The monomer–dimer gas on a three-dimensional net with coordination 4, 6 and 8

The infinite net has sites A, B and C in each cell (r₁,r₂,r₃). The bonds are A–A(1,0,0), A–B, A–B(1,0,0), A–B(1,0,−1), A–C, A–C(0,0,−1), A–C(1,0,−1), B–B(1,0,0), B–C(0,1,0) and their translates, where a bare letter means cell 0. Dimers cover bonds, no two sharing a site, with activity z = 1/4. Bound the pressure p = lim (ln Z)/N per site.

Bounds are rounded outwards (lower ones down, upper ones up). Gaps and percentages come from the printed numbers.

By Heilmann–Lieb the matching polynomial's roots are real, with squares x ≤ 4(8 − 1) = 28. So p is the mean of g(x) = ½ ln(1 + (1/4)x), whose derivatives alternate in sign. By Godsil, ⟨xᵏ⟩ counts closed walks of length 2k on the tree of self-avoiding paths.

From A, the paths of 1, 2, … steps number 8, 38, 190, 958, 4684, and the closed walks of 2, 4, … steps 8, 8² + 2×7 + 3×5 + 3×3 = 102, 8³ + 2×8×38 + 2×7² + 3×5² + 3×3² + 190 = 1510, then 24132 and 404184.
From B, the paths of 1, 2, … steps number 6, 34, 172, 842, 4164, and the closed walks of 2, 4, … steps 6, 6² + 3×7 + 2×5 + 3 = 70, 6³ + 2×6×34 + 3×7² + 2×5² + 3² + 172 = 1002, then 15788 and 262768.
From C, the paths of 1, 2, … steps number 4, 26, 134, 656, 3270, and the closed walks of 2, 4, … steps 4, 4² + 3×7 + 5 = 42, 4³ + 2×4×26 + 3×7² + 5² + 134 = 578, then 8934 and 147076.
With three rings of 3 bonds per cell, the mean first departs from that on the tree of all non-reversing paths at k = 3: 1036 − 6×3/3 = 1030.

For k = 0, 1, …, the moments mₖ = ⟨xᵏ⟩ begin 1, 6, 214/3, 1030, 48854/3, 814028/3, 14037514/3, 82674206. The means of (28 − x)xᵏ begin 22, 290/3, 2902/3, 37666/3, 184628, 8755270/3.

A Gauss, Radau or Lobatto rule replaces the spectrum by a few weighted nodes with the same moments up to order K, fixing none, one or both ends of x's range as nodes. The others are the roots of a polynomial that is orthogonal under the weight which vanishes at those ends. The rule integrates a Hermite interpolant of g, whose remainder has one sign, so rules with a node at 0 give lower bounds and the others upper bounds.
K = 1: Lobatto gives (11/14) g(0) + (3/14) g(28), so p ≥ 0.222.
   Gauss gives g(6), so p ≤ 0.459.
K = 2: Radau gives (53/107) g(0) + (54/107) g(107/9), so p ≥ 0.348.
   Radau gives (726/779) g(145/33) + (53/779) g(28) ≈ 0.3454 + 0.0707, so p ≤ 0.417.
K = 3: Lobatto gives 0.4407 g(0) + 0.5369 g(1451/145) + 0.02241 g(28) ≈ 0 + 0.336 + 0.023, so p ≥ 0.359.
   Gauss, from the roots of 159x² − 2709x + 4912, gives 0.6951 g(2.063) + 0.3049 g(14.97) ≈ 0.145 + 0.237, so p ≤ 0.382.
K = 4: Radau, from the roots of 307x² − 6816x + 28333, gives 0.3295 g(0) + 0.464943 g(5.53844) + 0.205535 g(16.6635) ≈ 0 + 0.20203 + 0.16875, so p ≥ 0.3707.
   Radau, from the roots of 13429x² − 205547x + 312692, gives 0.64805 g(1.7130) + 0.34461 g(13.593) + 0.007343 g(28) ≈ 0.11550 + 0.25522 + 0.00763, so p ≤ 0.3784.
K = 5: Lobatto, from the roots of 625384x² − 12829907x + 47160953, gives 0.3046 g(0) + 0.4541 g(4.798) + 0.23887 g(15.717) + 0.002387 g(28) ≈ 0 + 0.17897 + 0.19052 + 0.00248, so p ≥ 0.3719.
   Gauss, from the roots of 224072x³ − 6131523x² + 40386905x − 35733616, gives 0.5236 g(1.044) + 0.3284 g(8.641) + 0.14795 g(17.679) ≈ 0.06071 + 0.18894 + 0.12502, so p ≤ 0.3747.

Gaps are relative to the last row's midpoint, p ≈ 0.374, and K = 9 is skipped.
K | p ≥ | p ≤ | gap/p
6 | 0.37327 | 0.37426 | 0.26%
7 | 0.37342 | 0.37379 | 0.099%
8 | 0.37359 | 0.37374 | 0.040%
10 | 0.373641 | 0.373662 | 0.0056%
These rules and 10 exact moments took 2 s. The Mayer series begins 3/4 − 107/96 + 515/192 − 24427/3072 ≈ −5.634, with growing terms. Over a range of z, K = 8 gives:
z | p ≥ | p ≤
1/16 | 0.142503 | 0.142504
1/8 | 0.238515 | 0.238524
1/4 | 0.37359 | 0.37374
1/2 | 0.5482 | 0.5495
1 | 0.7579 | 0.7645
5/2 | 1.075 | 1.105

The covered share of the sites is ρ = ⟨zx/(1 + zx)⟩. Its derivatives in x alternate too, and the rules without the top node are Padé approximants. These are the first few.
ρ ≤ 6z/(1 + 6z) = 0.6000
ρ ≥ 54z/(9 + 107z) ≥ 0.3776
ρ ≤ (954z + 4912z²)/(159 + 2709z + 4912z²) ≤ 0.4772
ρ ≥ (5526z + 56990z²)/(921 + 20448z + 84999z²) ≥ 0.4357
K = 10 gives 0.44815 ≤ ρ ≤ 0.44835. The Bethe approximation, which ignores rings, gives p ≈ 0.37398, and that lies 0.085% of p above the upper bound.